Ground-state bootstrap of a tetrahedron of quartic oscillators

On the whole of ℝ⁴, with ħ = 1, H = ½(p_x² + p_y² + p_z² + p_w²) + V and
  V = (x² + y² + z² + w²) + (x⁴ + y⁴ + z⁴ + w⁴) + 0.5[(x − w)² + (x − y)² + (x − z)² + (y − w)² + (y − z)² + (z − w)²] − x².
Bound the ground energy E₀ on both sides.

Bounds, including derived ones, are rounded outwards (lower ones down, upper ones up). Widths, growth factors and percentages come from the printed numbers, and keep two significant digits.

Expanded, V = x⁴ + y⁴ + z⁴ + w⁴ + 1.5x² − xy − xz − xw + 2.5y² − yz − yw + 2.5z² − zw + 2.5w². The ground state is invariant under (x, y, z, w) → (−x, −y, −z, −w), (z, w) → (w, z) and (y, z) → (z, y). The partial derivatives of V are
  V_x = 4x³ + 3x − y − z − w
  V_y = 4y³ − x + 5y − z − w
  V_z = 4z³ − x − y + 5z − w
  V_w = 4w³ − x − y − z + 5w
Stationarity, ⟨[H, O]⟩ = 0, gives
  O = xp_x: ⟨p_x²⟩ = 4⟨x⁴⟩ + 3⟨x²⟩ − ⟨xy⟩ − ⟨xz⟩ − ⟨xw⟩
  O = yp_y: ⟨p_y²⟩ = 4⟨y⁴⟩ − ⟨xy⟩ + 5⟨y²⟩ − ⟨yz⟩ − ⟨yw⟩
  O = xp_y − yp_x: −4⟨x³y⟩ + 4⟨xy³⟩ − ⟨x²⟩ + 2⟨xy⟩ − ⟨xz⟩ − ⟨xw⟩ + ⟨y²⟩ + ⟨yz⟩ + ⟨yw⟩ = 0
  O = xp_z − zp_x: −4⟨x³z⟩ + 4⟨xz³⟩ − ⟨x²⟩ − ⟨xy⟩ + 2⟨xz⟩ − ⟨xw⟩ + ⟨yz⟩ + ⟨z²⟩ + ⟨zw⟩ = 0
  O = xp_w − wp_x: −4⟨x³w⟩ + 4⟨xw³⟩ − ⟨x²⟩ − ⟨xy⟩ − ⟨xz⟩ + 2⟨xw⟩ + ⟨yw⟩ + ⟨zw⟩ + ⟨w²⟩ = 0
So E₀ = ⟨ε⟩, with ε = 3x⁴ + 3y⁴ + 3z⁴ + 3w⁴ + 3x² − 2xy − 2xz − 2xw + 5y² − 2yz − 2yw + 5z² − 2zw + 5w².

Every state has ⟨O†O⟩ ≥ 0, and the ground state also has ⟨O†[H, O]⟩ ≥ 0, as O cannot lower its energy. For O = ∂_x + W, with a polynomial W, these are ⟨P⟩ ≥ 0 and ⟨N⟩ ≥ 0, where
  P = xV_x + W² − W_x, N = ½V_xx − 2WV_x + 0.5|∇W|², and likewise in the other variables.

From below:
  O = ∂_x + 2x − 0.26y − 0.26z − 0.26w: P₁ = 4x⁴ + 7x² − 2.04xy − 2.04xz − 2.04xw + 0.0676y² + 0.1352yz + 0.1352yw + 0.0676z² + 0.1352zw + 0.0676w² − 2
  O = ∂_y − 0.26x + 2.4y − 0.24z − 0.24w: P₂ = 4y⁴ + 0.0676x² − 2.248xy + 0.1248xz + 0.1248xw + 10.76y² − 2.152yz − 2.152yw + 0.0576z² + 0.1152zw + 0.0576w² − 2.4
  O = ∂_z − 0.26x − 0.24y + 2.4z − 0.24w: P₃ = 4z⁴ + 0.0676x² + 0.1248xy − 2.248xz + 0.1248xw + 0.0576y² − 2.152yz + 0.1152yw + 10.76z² − 2.152zw + 0.0576w² − 2.4
  O = ∂_w − 0.26x − 0.24y − 0.24z + 2.4w: P₄ = 4w⁴ + 0.0676x² + 0.1248xy + 0.1248xz − 2.248xw + 0.0576y² + 0.1152yz − 2.152yw + 0.0576z² − 2.152zw + 10.76w² − 2.4
  ε − 0.5P₁ − 0.5P₂ − 0.5P₃ − 0.5P₄ = x⁴ + y⁴ + z⁴ + w⁴ − 0.6014x² + 0.0192xy + 0.0192xz + 0.0192xw − 0.4714y² + 0.0268yz + 0.0268yw − 0.4714z² + 0.0268zw − 0.4714w² + 4.6
This is 4.32 plus a sum of squares, whose exact Gram matrix has size 11.
Hence E₀ ≥ 4.32.

From above:
  O = ∂_x + 2.7x + 0.07y + 0.07z + 0.07w: N₅ = −21.6x⁴ − 0.56x³y − 0.56x³z − 0.56x³w − 10.2x² + 4.98xy + 4.98xz + 4.98xw + 0.14y² + 0.28yz + 0.28yw + 0.14z² + 0.28zw + 0.14w² + 5.15235
  O = ∂_y + 0.07x + 2.9y + 0.04z + 0.04w: N₆ = −0.56xy³ − 23.2y⁴ − 0.32y³z − 0.32y³w + 0.14x² + 5.1xy + 0.22xz + 0.22xw − 23y² + 5.4yz + 5.4yw + 0.08z² + 0.16zw + 0.08w² + 6.70905
  O = ∂_z + 0.07x + 0.04y + 2.9z + 0.04w: N₇ = −0.56xz³ − 0.32yz³ − 23.2z⁴ − 0.32z³w + 0.14x² + 0.22xy + 5.1xz + 0.22xw + 0.08y² + 5.4yz + 0.16yw − 23z² + 5.4zw + 0.08w² + 6.70905
  O = ∂_w + 0.07x + 0.04y + 0.04z + 2.9w: N₈ = −0.56xw³ − 0.32yw³ − 0.32zw³ − 23.2w⁴ + 0.14x² + 0.22xy + 0.22xz + 5.1xw + 0.08y² + 0.16yz + 5.4yw + 0.08z² + 5.4zw − 23w² + 6.70905
  −ε − 0.21N₅ − 0.19N₆ − 0.19N₇ − 0.19N₈ = 1.536x⁴ + 0.1176x³y + 0.1176x³z + 0.1176x³w + 0.1064xy³ + 0.1064xz³ + 0.1064xw³ + 1.408y⁴ + 0.0608y³z + 0.0608y³w + 0.0608yz³ + 0.0608yw³ + 1.408z⁴ + 0.0608z³w + 0.0608zw³ + 1.408w⁴ − 0.9378x² − 0.0984xy − 0.0984xz − 0.0984xw − 0.6898y² − 0.1412yz − 0.1412yw − 0.6898z² − 0.1412zw − 0.6898w² − 4.906152
This is −5.44 plus a sum of squares, whose exact Gram matrix has size 11.
Hence E₀ ≤ 5.44.

Give weight 1 to x, y, z and w and weight 2 to each momentum. Both conditions, for all O up to a total weight, and stationarity, for products of two such O, form a semidefinite program in the moments. Its least and greatest ⟨H⟩ bound E₀, and its duals are checked exactly. The width between the bounds is relative to the zero-point energy, E₀ − min V ≈ 4.70.

constraints | free moments | lower | upper | width | seconds
⟨V⟩ with position moments only | 15 | −0.0001 | none | — | 0.03
weight 2, without ⟨O†[H, O]⟩ ≥ 0 | 14 | 4.34 | none | — | 0.04
weight 2 (19 operators) | 14 | 4.34 | 5.25 | 0.19 | 0.07
weight 3 (55 operators) | 42 | 4.6996 | 4.720 | 0.0043 | 0.5
weight 4 (140 operators) | 101 | 4.7007477 | 4.70086 | 2.4×10⁻⁵ | 7

Trial states give E₀ ≤ 4.755 (Hartree product) and E₀ ≤ 4.7007507 (15 oscillator states a variable). The bootstrap's upper bound passes the first at weight 3.

With constraints left out at weight 3, each bound's distance from the opposite end of the best interval, [4.7007477, 4.7007507], grows by the factor in brackets:

restriction | lower | upper
momenta appear in no product | 4.6959 (×4.2) | 5.13 (×22)
no O above weight 2 mixes variables | 4.6985 (×2.0) | 4.725 (×1.3)
⟨O†[H, O]⟩ ≥ 0 only to weight 2, stationarity kept | 4.34 (×310) | 5.25 (×29)
no O of weight 3 acts on x | 4.59 (×96) | 4.89 (×9.8)
no O of weight 3 acts on y, z or w | 4.46 (×210) | 5.06 (×19)

The same constraints bound other means. The further columns are uncertified.

mean of | certified at weight 3 | a loose optimum at weight 2, without ⟨O†[H, O]⟩ ≥ 0 | Hartree product state
x² | [0.2192, 0.2237] | 0.2682 | 0.22
y² | [0.1911, 0.1932] | 0.22 | 0.19
xy | [0.0205, 0.0227] | 0.036 | 0 within 10⁻⁴
zw | [0.0173, 0.0187] | 0.028 | 0 within 10⁻⁴
x⁴ | [0.1390, 0.1446] | 0.07191 | 0.13
p_x² | [1.161, 1.174] | 0.98 | 1.17

The loose optimum has ⟨x⁴⟩/⟨x²⟩² = 1.00, as if |x| took a single value, while the true ratio is in [2.77, 3.01]. The covariance of x and y is in [0.0205, 0.0227], so they are correlated. A Gaussian with variances 0.21, 0.19, 0.19 and 0.19 gives E₀ ≤ 4.7662, above the best upper bound by 1.4% of the zero-point energy.